The ground-state spin of Ni₆Cr₄ as a triangulated polyhedron with 10 vertices

Sites 1, 2, 4, 5, 7, 10 are Ni²⁺ (s = 1); sites 3, 6, 8, 9 are Cr³⁺ (s = 3/2). H = Σ J Sᵢ·Sⱼ over 24 bonds (model values, cm⁻¹):
J = 20 on 3–6, 3–8, 3–9, 6–8, 6–9, 8–9
J = 12 on 1–3, 1–8, 2–3, 2–6, 2–8, 3–4, 3–5, 4–9, 5–6, 5–9, 6–7, 7–8, 7–9, 8–10, 9–10
J = −8 on 1–2, 4–5, 7–10
Without diagonalizing, which total spin from 0 to 12 has the least energy E(S)? M is the total Sᶻ.

Bounds are rounded outwards (lower ones down, upper ones up). Differences and the percentage come from the printed bounds.

Lieb–Mattis fails on the loop 1–3–8–1, with its 3 antiferromagnetic bonds. A best collinear state turns 4, 5, 6, 8 down and frustrates 1–3, 2–3, 3–9, 5–6, 6–8, 7–9, 9–10, for an energy −564 + 2×180 = −204 and |M| = 2.

S(A) sums the spins on the sites A, and a ⊗ b → c gives the sizes of two spins and of their sum. In a coupled state Sᵢ acts as gᵢS(A) (projection theorem), with g = 1 at first. Joining A to B adds the energy K times the product S(A)·S(B), where K = Σ J gᵢgⱼ over the bonds between them:
  Align S(1,2,9) to 7/2: g = 2/7 for s = 1 and 3/7 for s = 3/2, inner bonds −8×1 = −8.
  Align S(3,7) to 5/2: g = 2/5 for s = 1 and 3/5 for s = 3/2.
  Align S(4,5,8) to 7/2: g = 2/7 for s = 1 and 3/7 for s = 3/2, inner bonds −8×1 = −8.
  S(3,7) with S₆, 5/2 ⊗ 3/2 → 2: product (6 − 8.75 − 3.75)/2 = −3.25, K = 20×(3/5) + 12×(2/5) = 16.8, energy −54.6; g scales by (8.75 − 3.25)/6 = 11/12 and 1/12.
  S(1,2,9) with S(4,5,8), 7/2 ⊗ 7/2 → 3: product (12 − 15.75 − 15.75)/2 = −9.75, K = 4×12×(2/7)×(3/7) + 20×(3/7)×(3/7) = 468/49, energy −4563/49; g scales by 1/2 and 1/2.
  S(1,2,4,5,8,9) with S(3,6,7), 3 ⊗ 2 → 1: product (2 − 12 − 6)/2 = −8, K = 4×12×(1/7)×(11/20) + 2×12×(1/12)×(1/7) + 2×20×(3/14)×(11/20) + 2×20×(1/12)×(3/14) + 2×12×(3/14)×(11/30) = 398/35, energy −3184/35; g scales by (12 − 8)/2 = 2 and −1.
  S(1…9) with S₁₀, 1 ⊗ 1 → 0: product (0 − 2 − 2)/2 = −2, K = −8×(−11/30) + 2×12×(3/7) = 1388/105, energy −2776/105.
So min E ≤ −2×8 − 54.6 − 4563/49 − 3184/35 − 2776/105 < −281.13, with S = 0. A matrix-product state certifies E(0) ≤ −289.01. Any sector with a lower bound above that is out.

Split H − 83M into solvable pieces, whose minima add up to a lower bound. M′ is a piece's own M:
  −12 S₁·S₂ is least at 1 ⊗ 1 → 2: 12×(−1) = −12; likewise S₄·S₅ and S₇·S₁₀
  4 S₃·S(1,2,4) − 14M′ is least at 3/2 ⊗ 3 → 5/2: 4×(−3.5) − 14×(5/2) = −49; likewise S₃·S(1,4,5), S₈·S(1,2,10), S₈·S(1,7,10), S₉·S(4,5,10) and S₉·S(4,7,10)
  8 S₆·S(2,5,7) − 36M′ is least at 3/2 ⊗ 3 → 7/2: 8×0 − 36×(7/2) = −126
  2 S(1,2,3,8)² − 9M′ is least at spin 2: 2×6 − 9×2 = −6; likewise S(3,4,5,9)² and S(7,8,9,10)²
  2 S(2,3,6,8)² − 10M′ is least at spin 3/2: 2×3.75 − 10×(3/2) = −7.5; likewise S(3,5,6,9)² and S(6,7,8,9)²
  6 S(3,6,8,9)² − 17M′ is least at spin 1: 6×2 − 17×1 = −5
Bonds in several pieces get their full J: 4 − 12 = −8 on 1–2; 3×4 = 12 on 1–3, 2–3; 8 + 4 = 12 on 2–6; 12 + 2×4 = 20 on 3–6, 3–8 (and bonds equivalent by symmetry). The pieces' fields total 4×14 + 9 = 65 on 1, 4, 10; 36 + 2×14 + 10 + 9 = 83 on 2, 5, 7; 17 + 2×14 + 2×10 + 2×9 = 83 on 3, 8, 9; 36 + 17 + 3×10 = 83 on 6. The field missing on single spins costs at most 3×18×1 = 54. Subtract the squares' s(s+1) terms, 238.5. The sum is −3×12 − 6×49 − 126 − 3×6 − 3×7.5 − 5 − 54 − 238.5 = −794, so at M = S, E(S) ≥ −794 + 83S. That reaches −289.01 at S ≈ 6.08, and excludes S ≥ 7.

A moment bound minimizes ⟨H⟩ requiring only ⟨O†O⟩ ≥ 0 for spin polynomials O of a given degree (at degree 3, scalars and vectors on connected sites), and that S² acts as S(S+1) in the moments used. Optimality adds two facts about a sector's lowest state: ⟨[H, Sᵢ·Sⱼ×Sₖ]⟩ = 0, and ⟨[O, [H, O]]⟩ ≥ 0 for O = Σ c Sᵢ·Sⱼ. Certified bounds on E(S) (costs are for S = 0), with a dash where one wasn't run:
S | multiplets | degree 1 (12 moments, <0.1 s) ≥ | degree 2 (216, 0.1 s) ≥ | + optimality (216, 0.3 s) ≥ | + degree 3 (1863, 11 s) ≥ | trial ≤
0 | 1220 | −398.85 | −292.15 | −292.02 | −290.17 | −289.01
1 | 3321 | −399.09 | −294.33 | −293.52 | −290.48 | −287.06
2 | 4551 | −397.92 | −295.57 | −294.31 | −289.68 | −284.69
3 | 4733 | −395.41 | −294.40 | −292.68 | −286.74 | −283.99
4 | 4065 | −390.28 | −283.59 | – | – | –
5 | 2964 | −380.08 | −256.63 | – | – | –
6 | 1848 | −359.19 | −210.09 | – | – | –
The spins not listed are already excluded.

Degree 1 removes none; degree 2 removes S = 4, 5 and 6; optimality removes none; degree 3 removes S = 3. E(0) is enclosed to 1.16 cm⁻¹ (0.40% of 289.01). The bounds don't decide among S = 0, 1 and 2. The trial energy for S = 1 is 1.95 cm⁻¹ above that for 0, and E(1) is enclosed to 3.42.

Uncertified, symmetrized ⟨Sᵢ·Sⱼ⟩ at S = 0 in the last relaxation (trial state in brackets), for one bond of each symmetry class: 0.82 (0.83) on 1–2, −1.04 (−1.02) on 1–3, −0.71 (−0.73) on 2–3, −0.80 (−0.77) on 2–6, −0.81 (−0.77) on 3–6, −1.12 (−1.15) on 3–8.